Temple's bound for H₁₁¹⁰⁺ as a centred pentagonal prism

Nucleus 1 (charge 1) is at (0,0,0); nuclei 2–6 (charge 1) are at height z = 2.4, 1.7 from the z axis, at azimuths 0°, 72°, …, 288°; nuclei 7–11 (charge 1) are at height z = −2.4, 1.7 from the z axis, at azimuths 0°, 72°, …, 288°. They are held fixed. An electron in ℝ³, at distances r₁, …, r₁₁ from them, has H = −½Δ − 1/r₁ − … − 1/r₁₁ in atomic units. We enclose its ground energy E from a trial function's mean ⟨H⟩ and variance σ².

Bounds are rounded outwards (lower ones down, upper ones up), and gaps come from the printed numbers. Each basis's ⟨H⟩ and Eckart's numerator are rounded up, and ρ and Eckart's denominator down.

The point group D₅h makes the sites within {2–11} equivalent. The distances, which the sums use unrounded, are
site | to 1 | to 2–11 | others' charge/distance, summed | ⟨H⟩ in its 1s orbital
1 | – | 2.94 (×10) | 3.40 | −3.86
2 | 2.94 | 1.998 (×2), 3.23 (×2), 4.8, 5.20 (×2), 5.79 (×2) | 2.90 | −3.33

The ground state has no node, so the group leaves it unchanged, and all trial functions below are invariant too. If ρ is at most the next level of that symmetry, then ⟨(H−E)(H−ρ)⟩ ≥ 0, so E ≥ ⟨H⟩ − σ²/(ρ − ⟨H⟩) once ⟨H⟩ < ρ. Birman–Schwinger with N Sturmian shells on each of the 11 sites and a bounded tail certifies these floors under the first three such levels:
N | lowest | second | third | time
2 | −9.40 | −9.39 | −7.46 | 10 ms
4 | −4.85 | −4.56 | −3.88 | 10 ms
6 | −4.13 | −3.74 | −2.92 | 20 ms
8 | −4.02 | −3.56 | −2.75 | 40 ms
12 | −4.00 | −3.52 | −2.72 | 0.2 s
18 | −3.995 | −3.506 | −2.716 | 2.7 s
So take ρ = −3.51.

As a first trial function u, add up
e^(−0.1r₁²) + 10e^(−0.5r₁²) + 5e^(−3r₁²);
2e^(−0.5rᵢ²) + e^(−3rᵢ²) for i = 2–11.
With T = −½Δ and V = T − H, normalized u has ⟨T⟩ = 0.420, ⟨V⟩ = 4.340, ‖Tu‖² = 0.690, 2⟨Tu,Vu⟩ = 4.798 and ⟨V²⟩ = 19.837. So ⟨H⟩ is in [−3.921, −3.920] and σ² = ‖Hu‖² − ⟨H⟩² ≈ 0.690 − 4.798 + 19.837 − 15.367, from unrounded integrals, is at most 0.362, which gives E ≥ −3.921 − 0.362/0.41 ≥ −4.81.

Now give each site Gaussians with exponents 0.025×2.5ʲ, j = 0–31 for s, 1–10 for p, 1–6 for d and 2–4 for f, and keep their combinations of that symmetry; the interval integrals take 17 s. Temple uses the Ritz vector, and Lehmann's bound is Temple's maximized over the basis, which grows in j or in angular momentum, whichever gives the smaller σ². The split is the percentage of σ² within 0.12 of a site, from 0.12 to 1.2, and beyond 1.2 (uncertified).
basis | size | ⟨H⟩ | σ² ≤ | split | Temple | Lehmann | its gap/(−E)
s, j≤3 | 8 | −3.911 | 0.413 | 34/51/15 | −4.95 | −4.85 | 24%
s, j≤6 | 14 | −3.952 | 0.290 | 65/22/13 | −4.61 | −4.51 | 14%
s, j≤10 | 22 | −3.954 | 0.126 | 36/33/31 | −4.24 | −4.17 | 5.4%
sp, j≤10 | 42 | −3.987 | 0.0577 | 70/10/20 | −4.11 | −4.10 | 2.8%
sp, j≤15 | 52 | −3.9878 | 0.0219 | 20/28/52 | −4.034 | −4.026 | 0.96%
spd, j≤15 | 76 | −3.99309 | 0.00445 | 91/3/6 | −4.0024 | −4.0020 | 0.22%
spd, j≤20 | 86 | −3.99309 | 0.000861 | 51/17/32 | −3.9949 | −3.9946 | 0.038%
spdf, j≤20 | 98 | −3.993160 | 0.000439 | 93/2/5 | −3.99407 | −3.99405 | 0.022%
spdf, j≤25 | 108 | −3.993160 | 7.25×10⁻⁵ | 60/12/28 | −3.99332 | −3.99330 | 0.0035%
spdf, j≤31 | 120 | −3.9931600 | 3.38×10⁻⁵ | 14/25/61 | −3.993230 | −3.993221 | 0.0015%
In the last row Temple's bound is 3.38×10⁻⁵/0.483 ≈ 7.0×10⁻⁵ under ⟨H⟩, and beats the Sturmian floor −3.995.

Raising the top exponent from 2.3×10⁶ to 2.2×10⁸ divides σ² by 6.1 and lifts Temple's bound by 0.00075, while the unrounded ⟨H⟩ moves by less than 10⁻⁹. A missing cusp costs variance in proportion to (charge × ψ)² at the site. The best ψ has |ψ| = 0.45 at {1} and |ψ| = 0.12 at {2–11}, which, counting every site, predicts shares of 58% and 42%; within 0.12 of the sites, the row spdf, j≤20 has 59% and 41%.

Leaving out some of the 120 functions moves the two unrounded bounds as follows:
left out | ⟨H⟩ rises by | Lehmann falls by
j>10 | 6.1×10⁻⁶ | 0.075
exponents up to 0.0625 | 2.7×10⁻⁷ | 3.0×10⁻⁶
p | 0.00092 | 0.0070
d | 0.0031 | 0.017
f | 6.0×10⁻⁵ | 0.00048
those on {1} | 0.026 | 0.0074
those on {2–11} | 0.029 | 0.024

The second level's floor from N = 4, −4.56, is under E itself and can't serve as ρ. With ρ = −3.74 from N = 6, Temple's last gap would be 0.00013 in place of 7.0×10⁻⁵. Ignoring symmetry, ρ couldn't exceed the first excited level, about −3.810 (uncertified), which would widen the gap at least 2.6-fold. Lehmann's method with two levels under ρ = −2.72 gives E ≥ −3.993183. Its floor for the second level of this symmetry, with the second Ritz value, puts that level in [−3.50314, −3.50300], which is [0.49002, 0.49019] above E. By Eckart's inequality, at most (⟨H⟩ − E)/(ρ − E) ≤ 2.3×10⁻⁵/0.483 ≤ 4.8×10⁻⁵ of the last Ritz vector's squared norm lies outside the true state. Altogether −3.993183 ≤ E ≤ −3.99316.